Contact forces on a line: energy bounds for AAB, ABB and AABB with masses 1 : 3

Particles on a continuous line, at zero total momentum, have H = Σpᵢ²/2mᵢ − Σgᵢⱼ δ(xᵢ − xⱼ), with ħ = 1, masses m_A = 1 and m_B = 3, and couplings g_AA = 0, g_AB = 4 and g_BB = −1. Like particles are bosons. Bound the bottom E of the spectrum of AAB, ABB and AABB, and test its stability.

Bounds given as decimals are rounded outwards (lower ones down, upper ones up), and decimal values of ε down. Percentages come from the printed numbers.

Pairs. If the kinetic energy is shared out as Σaᵢⱼpᵢⱼ², with pᵢⱼ conjugate to xᵢ − xⱼ, each attractive pair contributes at least −g²/4a. With μ the reduced mass, the naive a = 1/[2μ(N − 1)], for N particles, drops the pairs' overall motion, and Hall and Post's a = (mᵢ + mⱼ)/(2μΣm) does not. Their optimized version also mixes spectators' momenta into each pᵢⱼ (particles are numbered alphabetically). Percentages are gaps to the best upper bound, relative to its size.
For AAB, the attractive pairs AB get a = 1/3 and E ≥ 2 × (−12) = −24 (98%), or a = 8/15 and E ≥ 2 × (−15/2) = −15 (24%). With p₁₃ = (p₁ − p₃)/2 − (22/59)p₂, the shares can be a = 0.6559, rounded down, and E ≥ −12.20 (0.87%).
For ABB, the attractive pairs AB get a = 1/3 and E ≥ 2 × (−12) = −24 (112%), or a = 8/21 and E ≥ 2 × (−21/2) = −21 (85%). With p₁₂ = (p₁ − p₂)/2 + (3/62)p₃, the shares can be a = 0.55366, rounded down, and E ≥ −14.45 (27%).
For AABB, the attractive pairs AB get a = 2/9 and E ≥ 4 × (−18) = −72 (163%), or a = 1/3 and E ≥ 4 × (−12) = −48 (75%). With p₁₃ = (p₁ − p₃)/2 − (41/176)p₂ − (7/88)p₄, the shares can be a = 0.4650, rounded down, and E ≥ −34.41 (26%).

Orderings. Cut space into the orderings of the particles, and split each contact's g into shares y and y′ for the two orderings that meet there. In one ordering, give the particles numbers u that step up by y from left to right. Completing the squares |∂ᵢΨ + 2mᵢuᵢΨ|², with Σmu shifted to 0, absorbs those shares and leaves the energy ε = −2[Σmu² − (Σmu)²/Σm], so E ≥ min ε. One choice is y = g/2. Another is Barta's, 2mᵢuᵢ = −∂ᵢ ln ψ for ψ = exp(−Σκᵢⱼ|xᵢ − xⱼ|) with κ = μg, and then ε is ψ's local energy. Mirror images are counted together.
For AAB, κ = 0 (AA) and 3 (AB).
ordering | ε for y = g/2 | 2mu from ψ | its ε
AAB | −48/5 | −3, −3, 6 | −15
ABA | −16 | −3, 0, 3 | −9
Halving is limited by ABA, where u = (0, 2, 4) and E ≥ −2[28 − 10²/5] = −16 (32%). Barta's choice is limited by AAB, and gives E ≥ −15 (24%).
For ABB, κ = 3 (AB) and −3/2 (BB).
ordering | ε for y = g/2 | 2mu from ψ | its ε
ABB | −6 | −6, 9/2, 3/2 | −87/4
BAB | −48 | −3/2, 0, 3/2 | −3/4
Halving is limited by BAB, where u = (0, 2, 4) and E ≥ −2[52 − 14²/7] = −48 (323%). Barta's choice is limited by ABB, and gives E ≥ −87/4 (92%).
For AABB, κ = 0 (AA), 3 (AB) and −3/2 (BB).
ordering | ε for y = g/2 | 2mu from ψ | its ε
AABB | −159/16 | −6, −6, 15/2, 9/2 | −195/4
ABAB | −76 | −6, 3/2, 0, 9/2 | −87/4
ABBA | −13 | −6, 3/2, −3/2, 6 | −147/4
BAAB | −48 | −9/2, 0, 0, 9/2 | −27/4
Halving is limited by ABAB, where u = (0, 2, 4, 6) and E ≥ −2[136 − 28²/8] = −76 (177%). Barta's choice is limited by AABB, and gives E ≥ −195/4 (78%).

Best shares. Maximizing min ε, with y + y′ ≥ g at each contact, is a convex problem, whose solution is rounded here. The last column compares its multipliers with the orderings' probabilities in the best one-term trial state, each rounded so that they add up to 1. For AAB:
ordering | y | ε | probability
AAB | 0, 2.254 | −12.20 | 0.564 / 0.525
ABA | 1.746, 1.746 | −12.20 | 0.436 / 0.475
So E ≥ −12.20, and with six decimals in y, E ≥ −12.194 (0.82%, 0.05 s).
For ABB:
ordering | y | ε | probability
ABB | 2.95, −0.5 | −13.25 | 0.731 / 0.567
BAB | 1.05, 1.05 | −13.23 | 0.269 / 0.433
So E ≥ −13.25 (17%, <0.01 s).
For AABB:
ordering | y | ε | probability
AABB | 0, 3.31, −0.5 | −28.85 | 0.309 / 0.227
ABAB | 2.45, 0.69, 1.1 | −28.93 | 0.334 / 0.385
ABBA | 2.9, −0.5, 2.9 | −28.84 | 0.253 / 0.220
BAAB | 1.55, 0, 1.55 | −28.83 | 0.104 / 0.168
So E ≥ −28.93, and with six decimals in y, E ≥ −28.87 (5.4%, 0.02 s).

Upper bounds. The state exp(−Σ c × gap between neighbours) is continuous if each rate c depends only on the two groups that the gap separates, and an ordering then has weight Π1/c, as does its mirror image.
For AAB, ψ has c = 3 (A|AB) and 6 (B|AA), and the weighted mean of its ε gives E ≤ −12. Rates (3.2, 5.8) give −12.072, and a sum of six such terms gives −12.095 (0.2 s).
For ABB, ψ has c = 6 (A|BB) and 3/2 (B|AB), and the weighted mean of its ε gives E ≤ −31/4. Rates (5.2, 3.4) give −10.91, and a sum of six such terms gives −11.34 (0.5 s).
For AABB, ψ has c = 6 (A|ABB), 9/2 (B|AAB), 12 (AA|BB) and 9/2 (AB|AB), and the weighted mean of its ε gives E ≤ −24.12. Rates (5.6, 6.4, 11, 6.5) give −26.85, and a sum of six such terms gives −27.39 (0.7 s).

Result. The same method bounds the fragments, whose energies are the break-up thresholds. For AAB, −12.194 ≤ E ≤ −12.095. The thresholds obey E(AB) ≥ −6 and E(AA) ≥ 0, so AAB is stable by at least 6.0. For ABB, −13.25 ≤ E ≤ −11.34. The thresholds obey E(AB) ≥ −6 and E(BB) ≥ 0, so ABB is stable by at least 5.3. For AABB, −28.87 ≤ E ≤ −27.39. The thresholds obey E(ABB) ≥ −13.25, E(AAB) ≥ −12.20, E(AB) + E(AB) ≥ −12.00 and E(BB) + E(AA) ≥ 0, so AABB is stable by at least 14.